Partition function of an Ising antiferromagnet on a 2×6 square grid

Spins σ = ±1 on sites a to l have H = −ΣJσσ′ over 16 bonds.
J = −1: ab, ag, bc, bh, cd, ci, de, dj, ef, ek, fl, gh, hi, ij, jk, kl
Bound ln Z at kT = 1.

Bounds are rounded outwards (lower ones down, upper ones up), and the gaps between them come from the printed numbers.

As a trial state, keep only the tree ag, bc, bh, ci, dj, ef, ek, fl, gh, ij, jk. Correlations multiply along it, with t = tanh(1) = 0.7616, so the other bonds' J⟨σσ⟩ are: ab via gh, t³; cd via ij, t³; de via jk, t³; hi via bc, t³; kl via ef, t³. Gibbs–Bogoliubov adds (5t³)/T to 12 ln 2 + 11 ln cosh(1), so ln Z ≥ 15.298. Retuning the tree's correlations gives 16.835, with ci moving most, to −0.99.

If a random tree contains each bond with probability ρ, then H is the mean of tree models with couplings J/ρ, and convexity bounds ln Z from above. With the two trees
ag, bh, cd, ci, dj, ek, fl, gh, hi, jk, kl
ab, ag, bc, bh, cd, de, ef, ek, hi, ij, kl
equally likely, ln Z ≤ 12 ln 2 + 5 ln cosh(2) + 6 ln cosh(1) ≤ 17.546. Over all 780 spanning trees, ρ is the effective resistance: 451/780 on ci, dj; 153/260 on bh, ek; 37/52 on cd, ij; 139/195 on bc, de, hi, jk; 571/780 on ab, ag, ef, fl, gh, kl. That gives 17.296.

Any n sites can hold Σρ ≤ n − 1, and within that limit the best ρ evens out |J|/ρ. The densest part is the whole graph, with Σ|J| = 16 for eleven tree bonds. So ln Z ≤ 12 ln 2 + 11 ln cosh(16/11) ≤ 17.278, whatever the signs.

Splitting Z by the relative signs of some spins merges them into one, which feels the sum of their fields. Each line bounds one branch's ln Z with its own best ρ, after any constant ΣJσσ′/T among the merged spins.
c = j: field −b − 2d − 2i − k; 11 ln 2 + 2 ln cosh(2) + 8 ln cosh(3/2) ≤ 17.1182
c = −j: field −b + k; 11 ln 2 + 6 ln cosh(4/3) + 4 ln cosh(1) ≤ 13.6040
c = j = e: field −b − 3d − f − 2i − 2k; 10 ln 2 + ln cosh(3) + 2 ln cosh(2) + 6 ln cosh(3/2) ≤ 17.02345
c = j = −e: field −b − d + f − 2i; 10 ln 2 + ln cosh(2) + 4 ln cosh(3/2) + 4 ln cosh(1) ≤ 13.41336
c = −j = e: field −b − d − f; 10 ln 2 + 3 ln cosh(4/3) + 6 ln cosh(1) ≤ 11.65625
c = −j = −e: field −b + d + f + 2k; 10 ln 2 + ln cosh(2) + 2 ln cosh(3/2) + 3 ln cosh(4/3) + 3 ln cosh(1) ≤ 13.39079
c = j = e = h: field −2b − 3d − f − g − 3i − 2k; 9 ln 2 + 2 ln cosh(3) + 2 ln cosh(2) + 4 ln cosh(3/2) ≤ 16.929
c = j = e = −h: field −3d − f + g − i − 2k; 9 ln 2 + ln cosh(3) + ln cosh(2) + 2 ln cosh(3/2) + 4 ln cosh(1) ≤ 13.319
c = j = −e = h: field −2b − d + f − g − 3i; 9 ln 2 + ln cosh(3) + ln cosh(2) + 2 ln cosh(3/2) + 4 ln cosh(1) ≤ 13.319
c = j = −e = −h: field −d + f + g − i; 9 ln 2 + 8 ln cosh(1) ≤ 9.709
c = −j = e = h: field −2b − d − f − g − i; 9 ln 2 + ln cosh(2) + 2 ln cosh(3/2) + 5 ln cosh(1) ≤ 11.444
c = −j = e = −h: field −d − f + g + i; 9 ln 2 + 8 ln cosh(1) ≤ 9.709
c = −j = −e = h: field −2b + d + f − g − i + 2k; 9 ln 2 + 2 ln cosh(2) + 4 ln cosh(3/2) + 2 ln cosh(1) ≤ 13.178
c = −j = −e = −h: field d + f + g + i + 2k; 9 ln 2 + ln cosh(2) + 2 ln cosh(3/2) + 5 ln cosh(1) ≤ 11.444
The table sums Z over these branches and those of further splits, giving each its own retuned tree for the lower bound. The spins are picked greedily for the upper bound, in an untimed search. Gaps are relative to ln Z − 12 ln 2, which by enumeration is 8.588.
spins merged | ln Z ≥ | ln Z ≤ | gap | time
cj | 16.846 | 17.148 | 3.5% | 0.08 s
cje | 16.856 | 17.080 | 2.6% | 0.2 s
cjeh | 16.867 | 17.013 | 1.7% | 0.2 s
cjeha | 16.886 | 16.960 | 0.86% | 0.2 s
cjehal | 16.906 | 16.907 | 0.012% | 0.1 s

Of five rings of 4 bonds, none is frustrated. Enumeration gives the levels −16 (×2), −12 (×18), −10 (×40), −8 (×92), … and ln Z = 16.906. Bethe's choice ρ = 1 gives 15.258, which the bounds already show to be too low. At other temperatures, without branching, ln Z is bounded as follows.
T | tree ≥ | exact | reweighted ≤
4 | 8.67 | 8.83 | 9.03
2 | 10.08 | 10.49 | 11.01
1/2 | 32.69 | 32.70 | 32.73
1/4 | 64.69 | 64.69 | 64.70